Two protons and three neutrons in the 0g9/2 shell with a hexadecapole force: bounds on the lowest I = 1/2, T = 1/2 level

Two protons and three neutrons occupy one j = 9/2 orbit, a finite basis of 20 states. In MeV,
H = −n₀ − 0.6 n₁ − 0.02 n₂ + 0.4 n₃ + 0.41 n₄ + 0.02 n₅ − 0.38 n₆ − 0.26 n₇ + 0.43 n₈ − 0.13 n₉,
where n_J counts the pairs of angular momentum J = 0, …, 9 (isospin 1 for even J, 0 for odd). The pair energies are those of a pure hexadecapole–hexadecapole attraction, rounded. Bound E, the lowest of the five levels with total spin I = 1/2 and isospin T = 1/2.

Bounds are rounded outwards (lower ones down, upper ones up), and the certificate's collected terms down. Gaps and percentages come from the printed numbers.

⟨H⟩ depends only on the mean n_J ≥ 0, so minimizing it under any conditions that every state obeys bounds E from below. There are 5·4/2 = 10 pairs, so E ≥ 10·(−1) = −10. Written as a sum over pairs, T² fixes Y = n₀ + n₂ + n₄ + n₆ + n₈ at T(T + 1)/2 + 3·5·3/8 = 6. Likewise I² fixes X = 2 n₁ + 6 n₂ + 12 n₃ + 20 n₄ + 30 n₅ + 42 n₆ + 56 n₇ + 72 n₈ + 90 n₉ at I(I + 1) + 5·3·j(j + 1) = 3/4 + 1485/4 = 372. These sum rules give −6.35, at n₀ = 40/7, n₆ = 2/7 and n₉ = 4.

The square of the rank-k multipole operator (k = 2, …, 9) can't be negative. Recoupled into pairs, it is G_k = 5 + 2 Σ R_k(J) n_J ≥ 0, with R_k(J) = −10(−1)^J{9/2 9/2 J; 9/2 9/2 k} (a 6j symbol). The isovector one (k ≥ 1) is G′_k = 15 + 2 (Σ_(J even) − 3 Σ_(J odd)) R_k(J) n_J ≥ 0. The SO(5) quasi-spin Casimir gives n₀ = [(5 − v)(21 − v)/4 + t(t + 1) − 3/4]/10 at seniority v and reduced isospin t. State counting allows (v, t) = (3, 1/2) and (5, 1/2), with n₀ = 9/10 and 0, so n₀ ≤ 9/10.

Of these 18 inequalities the minimum violates seven. Each step imposes the violated one that raises the bound most. Only the closest runners-up are named, and bounds come from the unrounded minima.
1. Imposing n₀ ≤ 9/10 gives E ≥ −4.44, at n₀ = 9/10, n₁ ≈ 2.30, n₆ = 51/10 and n₉ ≈ 1.70. In its place, G₇ (which was −6.6) would give −4.67, G₃ (which was −4.0) would give −5.24 and G₅ (which was −6.2) would give −5.31.
2. G′₂ = 15 + (66 n₀ − 174 n₁ + 43 n₂ − 69 n₃ + n₄ + 57 n₅ − 32 n₆ + 96 n₇ − 12 n₈ − 108 n₉)/33 is −5.8 there. Imposing G′₂ ≥ 0 gives E ≥ −4.40, at n₀ = 9/10, n₁ ≈ 1.97, n₆ = 51/10, n₇ ≈ 0.839 and n₉ ≈ 1.19.
Now all 18 hold. For a certificate, subtract the conditions with rounded multipliers, collect terms, and give all 10 pairs the lowest coefficient:
H ≥ H − 0.425 (9/10 − n₀) − 0.00742 G′₂ + 0.0188 (Y − 6) − 0.00517 (X − 372)
≥ 1.3166 − 0.5711 n₀ − 0.5713 n₁ − 0.0419 n₂ + 0.3534 n₃ + 0.3251 n₄ − 0.1480 n₅ − 0.5712 n₆ − 0.5712 n₇ + 0.0792 n₈ − 0.5711 n₉
≥ 1.3166 − 10·0.5713 ≥ −4.40.
Leaving out one group at a time, the linear program falls to −4.65 without seniority and to −4.44 without the G′_k, and can spare the even-rank G_k or the odd-rank G_k.

Trial states in this sector bound E from above. One of greatest G₂, with n_J ≈ 0.40, 0.49, 1.64, 0.46, 1.51, 1.04, 1.92, 0.15, 0.53, 1.85, gives E ≤ −0.68. The best I = 1/2, T = 1/2 vector in 356 determinants (90 ms), with n_J ≈ 0.23, 0.39, 1.90, 0.57, 1.32, 0.85, 2.39, 0.24, 0.17, 1.95, gives E ≤ −0.86. The best vector's excess of 3.54 MeV over −4.40 comes from the certificate's terms (multiplier times value in the unrounded state), led by 0.8964·1.32 for n₄ (33%), 0.5294·1.90 for n₂ (28%), 0.9247·0.574 for n₃ (15%), 0.4233·0.845 for n₅ (10%) and 0.425·0.673 for (9/10 − n₀) (8%).

For O of the form a†a†a† (T1) or a†a†a (T2), the three-body terms of O†O + OO† ≥ 0 cancel, which leaves 49 matrix conditions on the n_J, of size ≤ 10. Step 2 violates 14, above all T2 at rank 5/2 and isospin 1/2. That one implies −28 n₀ − 63 n₁ + 87 n₂ + 12 n₃ + 22 n₄ + 86 n₅ − 5 n₆ + 92 n₇ + 7 n₈ − 17 n₉ ≥ 0, where step 2 has −118, and this cut alone gives −4.35. With all 49, a minimum (uncertified) has n_J ≈ 0.90, 1.40, 0.28, 0.00, 0.00, 0.04, 4.82, 1.94, 0.00, 0.61.
conditions | E ≥ | gap | time
sum rules | −6.35 | 477% | <1 ms
linear program | −4.40 | 308% | 1 ms
+ T1 | −4.40 | 308% | 20 ms
+ T2 | −4.17 | 288% | 60 ms
Gaps to the upper bound are shares of the 1.15 MeV of binding below 0.29, the mean energy of all T = 1/2 states. So −4.17 ≤ E ≤ −0.86 MeV, with the lower bound from the T2 row, whose own certificate isn't printed.

Adding ⟨H⟩ ≤ −0.86 and extremizing each n_J encloses its mean in the true lowest state.
J | linear program | + T1, T2
0 | 0.00 to 0.90 | 0.00 to 0.90
1 | 0.00 to 2.77 | 0.00 to 2.30
2 | 0.00 to 4.70 | 0.00 to 3.61
3 | 0.00 to 3.08 | 0.00 to 2.29
4 | 0.00 to 3.95 | 0.00 to 3.61
5 | 0.00 to 4.00 | 0.00 to 3.08
6 | 0.00 to 6.00 | 0.00 to 5.63
7 | 0.00 to 4.00 | 0.00 to 3.84
8 | 0.00 to 3.17 | 0.00 to 2.82
9 | 0.00 to 2.87 | 0.00 to 2.64